Closed-walk bounds for the Γ-matrix Kitaev model on a bond-depleted kagome lattice, K = (3, 2, 1)

Spins 3/2, each with five anticommuting Hermitian matrices Γ that square to 1, sit on an infinite kagome lattice with 1/6 of its bonds removed. Its 2D cell has six sites (A, B, C1 to C4), and C2(1,0) is C2 shifted by (1,0) cells. Each cell's ten bonds form three symmetry classes:
class 1, K₁ = 3: A–C1, A–C2(1,0), A–C3(0,1), A–C4(1,1) (making four-arm stars)
class 2, K₂ = 2: B–C1, B–C2, B–C3, B–C4 (making four-arm stars)
class 3, K₃ = 1: C1–C2, C3–C4 (making dimers)
A site uses a different Γ for each of its bonds in H = Σ K ΓᵢΓⱼ. Bound the ground-state energy per site, e, without assuming a flux sector.

Bounds are rounded outwards (lower ones down, upper ones up). Gaps come from the printed bounds.

Kitaev's mapping turns H into free Majorana fermions with conserved bond signs uᵢⱼ = −uⱼᵢ = ±1. For the best signs, e = −⟨|ε|⟩/2, averaged over the eigenvalues ε of Mᵢⱼ = iKuᵢⱼ. Row sums show |ε| ≤ 12. The moments μₙ = ⟨εⁿ⟩ count closed walks, and odd loops cancel against their reverses. Let w₁, w₂, w₃, w₄, w₅, w₆ be the mean product of iu around these loops, from −1 (π flux) to 1:
w₁: A–C2(1,0)–C1(1,0)–A(1,0)–C3(1,1)–C4(1,1), one hexagon a cell
w₂: A–C2(1,0)–B(1,0)–C1(1,0)–A(1,0)–C3(1,1)–B(1,1)–C4(1,1), one octagon a cell
w₃: A–C3(0,1)–B(0,1)–C1(0,1)–A(0,1)–C2(1,1)–B(1,1)–C4(1,1), one octagon a cell
w₄: A–C3(0,1)–C4(0,1)–B(0,1)–C1(0,1)–A(0,1)–C2(1,1)–C1(1,1)–B(1,1)–C4(1,1), two decagons a cell
w₅: A–C3(0,1)–C4(0,1)–B(0,1)–C1(0,1)–A(0,1)–C2(1,1)–B(1,1)–C3(1,1)–C4(1,1), two decagons a cell
w₆: A–C3(0,1)–C4(0,1)–B(0,1)–C2(0,1)–C1(0,1)–A(0,1)–C2(1,1)–B(1,1)–C4(1,1), two decagons a cell
With ΣK² = 36 at A, 16 at B and 14 at C1,
  μ₂ = 18
  μ₄ = 1946/3
  μ₆ = 26604 + 162w₁
  μ₈ = 3436994/3 + 19440w₁ + 3456w₂ + 3456w₃
  μ₁₀ = 50530668 + 1597050w₁ + 457920w₂ + 466560w₃ + 8640w₄ + 8640w₅ + 8640w₆

Cauchy–Schwarz gives e ≥ −√μ₂/2 ≥ −2.1214. An even polynomial that touches t = |ε| from above at 2 and 13/2 uses more:
  230516 + 76605t² − 1688t⁴ + 16t⁶ − 255476t = (t − 2)²(2t − 13)²(341 + 68t + 4t²) ≥ 0.
Averaging gives 255476⟨|ε|⟩ ≤ 2820362/3 + 2592w₁, which is at most 2828138/3, at w₁ = 1. So e ≥ −1414069/766428 > −1.8451.

For a trial sector, take u = 1 along each bond as listed, but −1 on B–C2, repeated in every cell. Then w₁ = 1, w₂ = −1, w₃ = −1, w₄ = 1, w₅ = 1 and w₆ = 1, and this sector has μ₄ = 1946/3 and μ₆ = 26766. Hölder's inequality gives e ≤ −√(μ₂³/μ₄)/2 ≤ −1.4992, and polynomials under |ε| of degree 8, 12, 16 and 60 give −1.6535, −1.6789, −1.6953 and −1.7397. An uncertified band sum is −1.7428.

Any even polynomial above |ε| on [0, 12] bounds e from below once every loop is given its worst flux. A linear program picks one of each degree, and Sturm's theorem checks it. The last two columns describe the uncertified optimum, and like the gap they use the loop relations.
degree | loop types | e ≥ | with loop relations | relative gap to −1.7397 | touches at t | w₁, w₂, w₃, w₄
2 | 0 | −2.1214 | −2.1214 | 22% | 4.2 | –
4 | 0 | −2.0446 | −2.0446 | 18% | 3.9, 12.0 | –
6 | 1 | −1.8444 | −1.8444 | 6.0% | 2.1, 6.5 | 1
8 | 3 | −1.8374 | −1.8374 | 5.6% | 2.0, 6.4, 12.0 | 1, −1, −1
10 | 6 | −1.7965 | −1.7965 | 3.3% | 1.5, 4.5, 6.7 | 1, −1, −1, 1
12 | 13 | −1.7931 | −1.7914 | 3.0% | 1.4, 4.3, 6.7, 12.0 | 1, −1, −1, 1
14 | 31 | −1.7717 | −1.7649 | 1.4% | 1.0, 3.7, 6.2, 7.0 | 1, −1, 1, 1
16 | 88 | −1.7712 | −1.7621 | 1.3% | 0.9, 3.6, 6.1, 7.0 | 1, −0.33, −0.33, 1
18 | 232 | −1.7676 | −1.7561 | 0.94% | 0.8, 3.3, 5.1, 6.4, 7.1 | 1, −1, −1, 1
The 6098 loop relations at degree 18 are among the linear inequalities that follow when two loops' signs fix that of a third.

The best lower bound is the table's entry for degree 18 with loop relations, from a separate polynomial that isn't printed. So −1.7561 ≤ e ≤ −1.7397. The 0.0164 between the bounds is too wide for this energy argument to fix the sign of w₁, w₂ or w₃. Only w₁, w₂ and w₃ were tested in this way.